Rydberg blockade on a 10-site fragment of the body-centred cubic lattice, at detuning Δ = 0.5

Among 10 atoms, the blockaded pairs are 1–4, 1–5, 2–6, 2–7, 3–7, 4–7, 4–8, 4–9, 5–9, 6–10, 7–10. No such pair may be doubly excited. In units of half the Rabi frequency, H = −Σ σˣᵢ − Δk on the allowed configurations, where k counts excited atoms and Δ = 0.5. Bound the lowest energy E₀.

Bounds, including those on Hψ/ψ, ⟨k⟩ and the cliques' levels, are rounded outwards (lower ones down, upper ones up). Widths come from the printed bounds.

Keeping the blockade only inside the cliques {1}, {2}, {3,7}, {4,8}, {5,9}, {6,10} enlarges the space, which can only lower the energy. Each clique is then a superatom whose drive grows as √size, with lowest level −(0.5 + √(0.25 + 4×2))/2 > −1.687 and −(0.5 + √(0.25 + 4×1))/2 > −1.281, so E₀ ≥ −4×1.687 − 2×1.281 = −9.31.

Off-diagonal elements are ≤ 0, so E₀ ≥ min Hψ/ψ for any ψ > 0 (Barta). The N(k) configurations with k excitations leave at most F(k) atoms free to be excited. Take ψ = 0.94ᵏ. Then Hψ/ψ (last column) is lowest for an excited set that leaves the most free:
k | N | such a set | its free atoms | F | −k/0.94 − 0.5k − 0.94F ≥
0 | 1 | {} | {1…10} | 10 | −9.4
1 | 10 | {3} | {1,2,4,5,6,8,9,10} | 8 | −9.09
2 | 34 | {1,8} | {2,3,6,7,9,10} | 6 | −8.77
3 | 50 | {1,8,9} | {2,3,6,7,10} | 5 | −9.4
4 | 34 | {1,3,8,9} | {2,6,10} | 3 | −9.08
5 | 10 | {1,2,3,8,9} | {10} | 1 | −8.76
6 | 1 | {1,2,3,8,9,10} | {} | 0 | −9.39
So this ψ gives E₀ ≥ −9.40. From above, ψ = 1ᵏ weights the rows by N×1ᵏ ≈ 1, 10, 34, 50, 34, 10, 1. The unrounded weights give ⟨k⟩ ≥ 3.000, so E₀ ≤ −(0.5 + 2/1)⟨k⟩ ≤ −7.50.

Now let ψ be any function of k. Barta gives E₀ ≥ −9.08 if every ratio r(k) = ψ(k+1)/ψ(k) has F(k)r(k) ≤ 9.08 − 0.5k − k/r(k−1). Rounding each down:
  r(0) = 9.08/10 → 0.908
  r(1) = (9.08 − 0.5 − 1/0.908)/8 → 0.9348
  r(2) = (9.08 − 1 − 2/0.9348)/6 → 0.99
  r(3) = (9.08 − 1.5 − 3/0.99)/5 → 0.9099
  r(4) = (9.08 − 2 − 4/0.9099)/3 → 0.8946
  r(5) = (9.08 − 2.5 − 5/0.8946)/1 → 0.9909
and finally 9.08 − 3 − 6/0.9909 ≈ 0.025 ≥ 0. This is a tridiagonal eigenproblem with squared off-diagonals (k+1)F(k) = 10, 16, 18, 20, 15, 6. Rayleigh's upper bound replaces F(k) by its mean (k+1)N(k+1)/N(k), giving 10, 2²×34/10 ≈ 13.6, 3²×50/34 ≈ 13.2, 4²×34/50 ≈ 10.9, 5²×10/34 ≈ 7.35, 6²×1/10 ≈ 3.60.

Or each excited atom brings its own factor:
atoms | neighbours | factor | true occupation ≈
3, 8 | 3: {7} | 1.05 | 0.58
1, 2, 9, 10 | 1: {4,5} | 1.05 | 0.51
5, 6 | 5: {1,9} | 0.6 | 0.06
4, 7 | 4: {1,7,8,9} | 0.6 | 0.02
Of the 140 configurations, none is worse than the first of these three:
  {1,2,3,8,9,10} excited, none free: −3 − 6/1.05 ≥ −8.715
  {1,8,9} excited, {2,3,6,7,10} free: −1.5 − 3/1.05 − 3×1.05 − 2×0.6 ≥ −8.708
  none excited, all free: −6×1.05 − 4×0.6 ≥ −8.700
So E₀ ≥ −8.715, against −9.40 with one factor.

Barta's and Rayleigh's bounds, each optimized separately, with parameters counted after symmetry and widths relative to the 4.9247 that driving provably gains below −3:
  ψ(k), from the two tridiagonal eigenvalues (6 parameters): [−9.0792, −7.5394], 31%
  a factor per excited atom (4 parameters): [−8.7016, −7.9031], 16%
  × a function of k (9 parameters): [−8.5300, −7.9071], 13%
  × a factor per free atom (12 parameters): [−7.9675, −7.9239], 0.89%
  × second-neighbour pair factors (15 parameters): [−7.9492, −7.9241], 0.51%
  eigenvector (all 140 configurations): [−7.9248, −7.9247]

Elsewhere ψ(k) gives [−2.25, −2.14] at Δ = −4, [−7.50, −6.23] at Δ = 0, [−15.21, −13.80] at Δ = 2 and [−120.31, −120.18] at Δ = 20. For large Δ the ends approach −6Δ − 6/Δ and −6Δ − 3.60/Δ.